Moment hierarchy for the spin-1/2 Heisenberg model on the triangle-decorated square-octagon lattice, J = (1, 0.8, −0.5, 0.3)

Spins 1/2 sit on the infinite square-octagon lattice with an extra site joined to both ends of every bond. Its 2D cell has ten sites (A1 to A4, B1 to B4, C1, C2), and A4(0,−1) is A4 shifted by (0,−1) cells. Each cell's 18 bonds form four symmetry classes:
class 1, J₁ = 1: A1–A2, A1–A3, A2–A4, A3–A4 (original bonds, making squares)
class 2, J₂ = 0.8: A1–B1, A1–B4, A2–B1, A2–B3, A3–B2, A3–B4, A4–B2, A4–B3 (making octagons)
class 3, J₃ = −0.5: A1–A4(0,−1), A2–A3(−1,0) (original bonds, making dimers)
class 4, J₄ = 0.3: A1–C1, A2–C2, A3–C2(1,0), A4–C1(0,1) (making three-site paths)
H = Σ J Sᵢ·Sⱼ counts each bond once, with ħ = 1. Bound the ground-state energy per site, e.

Bounds and proved ranges are rounded outwards (lower ends down, upper ends up), and a tiny safety margin can shift even round values. Gaps and percentages come from the printed numbers.

Let c₁, c₂, c₃, c₄ be the means of ⟨S·S⟩ over each class. Then e = 0.4 c₁ + 0.64 c₂ − 0.1 c₃ + 0.12 c₄. Adding angular momenta shows −c₃ ≥ −1/4 on a bond, 2c₄ ≥ −1 on a two-arm star (C1, A1, A4(0,−1)), 2c₁ + c₄ ≥ −5/4 on a three-arm star (A1, A2, A3, C1) and c₁ + 2c₂ ≥ −3/4 on a triangle (A1, A2, B1). Multiplying by 0.1, 0.04, 0.04 and 0.32 and summing gives e ≥ −0.3550.

Any state bounds e from above. These repeat a unit along the given cell vectors, perhaps with commuting or disjoint gates on top, so that interval arithmetic can evaluate them on the infinite lattice.
optimized unit | repeated by | e ≤
ten unentangled spins | (1,0) (0,1) | −0.1869
ten spins with 18 commuting gates exp(−iθSᶻSᶻ), one a bond, in local axes | (1,0) (0,1) | −0.2557
two 10-site clusters | (1,0) (0,2) | −0.2646
one 10-site cluster joined by two 4-site gates | (1,0) (0,1) | −0.2698

The matrix ⟨P†Q⟩ over any list of operators is positive semidefinite in every state. A ground state averaged over symmetries keeps its energy, so entries can be equated under translations and 8 point operations, and many vanish or coincide by spin symmetries and time reversal. Optimizing over the remaining entries, or moments, is a semidefinite program, whose dual certificate is verified in interval arithmetic. Lists are centred on A1, B1 and C1, with 1 included, and reach is the sum of an operator's sites' distances from the centre, in bonds. For example, with A1, A2, B1 as sites 0 to 2, the matrix's real part, summed over components, includes
P \ Q | S₀ | S₁ | S₂ | iS₀×S₁ | iS₀×S₂
S₀ | 3/4 | c₁ | c₂ | −c₁ | −c₂
S₁ | c₁ | 3/4 | c₂ | c₁ | 0
S₂ | c₂ | c₂ | 3/4 | 0 | c₂
iS₀×S₁ | −c₁ | c₁ | 0 | 3/8 − (1/2)c₁ | (1/2)c₂
iS₀×S₂ | −c₂ | 0 | c₂ | (1/2)c₂ | 3/8 − (1/2)c₂

rung | operators added (how many at each centre) | moments | e ≥ | relative gap to −0.2698 | uncertified c₁, c₂, c₃, c₄ | seconds
1 | Sᵢ to reach 1 (7+3+3) | 11 | −0.5611 | 108% | −0.51, −0.30, 0.75, −0.75 | <0.1
2 | Sᵢ to reach 3 (35+24+25) | 92 | −0.5611 | 108% | −0.51, −0.30, 0.75, −0.75 | <0.1
3 | Sᵢ·Sⱼ on bonds to reach 4 (27+16+15) | 173 | −0.3629 | 35% | −0.47, −0.14, 0.25, −0.50 | <0.1
4 | Sᵢ×Sⱼ on bonds to reach 4 (27+16+15) | 334 | −0.3215 | 19% | −0.23, −0.26, 0.19, −0.37 | 0.2
5 | rank-2 SᵢSⱼ on bonds to reach 4 (27+16+15) | 334 | −0.3215 | 19% | −0.23, −0.26, 0.19, −0.37 | 0.2
6 | products of spins two steps apart to reach 2 (69+24+24) | 822 | −0.3037 | 13% | −0.22, −0.24, 0.19, −0.36 | 0.5
7 | three-spin products to reach 3 (108+36+36) | 1253 | −0.2929 | 8.6% | −0.20, −0.24, 0.19, −0.35 | 2
8 | Sᵢ·Sⱼ on bonds to reach 6 (54+36+39); Sᵢ×Sⱼ on bonds to reach 6 (54+36+39); rank-2 SᵢSⱼ on bonds to reach 6 (54+36+39); products of spins two steps apart to reach 4 (207+120+114) | 4372 | −0.2899 | 7.4% | −0.19, −0.24, 0.18, −0.35 | 32
Rank 2 is the symmetric traceless part of the tensor product, and pairs two steps apart get all three products. Three-spin products live on connected triples, as Sᵢ(Sⱼ·Sₖ) and Sᵢ·(Sⱼ×Sₖ). The levels of a three-arm star require 2c₁ + c₄ ≥ −1.25, but rungs 1, 2 and 3 have −1.77, −1.77 and −1.44. Rung 4 has −0.83.

Starting from rung 7's −0.2929, each group of operators is either dropped or extended by one shell, and the extensions' gains were used to choose rung 8:
operators | e ≥ if dropped | next reach (how many) | moments | e ≥ if extended
Sᵢ | −0.2939 | 4 (61+46+45) | 1912 | −0.2928
Sᵢ·Sⱼ on bonds | −0.2930 | 5 (45+30+31) | 1476 | −0.2927
Sᵢ×Sⱼ on bonds | −0.2936 | 5 (45+30+31) | 1697 | −0.2924
rank-2 SᵢSⱼ on bonds | −0.2929 | 5 (45+30+31) | 1920 | −0.2929
products of spins two steps apart | −0.2938 | 3 (111+48+48) | 1706 | −0.2913
three-spin products | −0.3037 | 4 (160+68+68) | 3030 | −0.2914
Dropping three-spin products costs most, 0.0108 or 47% of that rung's gap. Adding Sᵢ·Sⱼ on bonds gained 0.1982 at first, but only 0.0001 of that is lost by dropping them now.

Rung 8 raises the −0.3550 worked out above to −0.2899, with a separate certificate that isn't printed. So −0.2899 ≤ e ≤ −0.2698, which is 0.0829 to 0.1030 below the unentangled state's −0.1869. Diagonalizing 20 sites with periods (1,1) (1,−1) gives an uncertified −0.2788. Minimizing and maximizing a mean under rung 7 and e ≤ −0.2698 bounds it too.
symmetry-averaged mean | rung 8, uncertified | best trial state | proved range
c₁ | −0.188 | −0.137 | −0.417 to 0.105
c₂ | −0.241 | −0.260 | −0.405 to −0.087
c₃ | 0.182 | 0.129 | not run
c₄ | −0.349 | −0.299 | −0.487 to −0.043
S·S on A1–A4 (2 steps) | 0.053 | not run | ≥ −0.314
S·S on A1–B2 (2 steps) | 0.046 | not run | −0.199 to 0.177
S·S on A1–C1(0,1) (3 steps) | −0.042 | not run | ≥ −0.443
S·S on A1–B1(1,0) (3 steps) | 0.065 | not run | not run
S·S on A1–A4(1,−1) (4 steps) | 0.032 | not run | not run

At other values of J₄, rung 7 and a state with commuting gates, its repeating unit and angles chosen afresh for each row, give these bounds, beside the rung's uncertified means:
J₄ | e ≥ | e ≤ | relative gap | c₁ | c₂ | c₃ | c₄ | S·S on A1–A4
−0.3 | −0.2851 | −0.2512 | 13% | −0.23 | −0.24 | 0.18 | 0.21 | 0.05
−0.1 | −0.2695 | −0.2418 | 11% | −0.23 | −0.24 | 0.17 | 0.17 | 0.04
0.1 | −0.2700 | −0.2422 | 11% | −0.23 | −0.24 | 0.18 | −0.20 | 0.05
0.5 | −0.3239 | −0.2800 | 16% | −0.17 | −0.24 | 0.20 | −0.41 | 0.04
0.7 | −0.3581 | −0.3091 | 16% | −0.15 | −0.24 | 0.21 | −0.44 | 0.04
1.1 | −0.4305 | −0.3727 | 16% | −0.13 | −0.24 | 0.22 | −0.46 | 0.03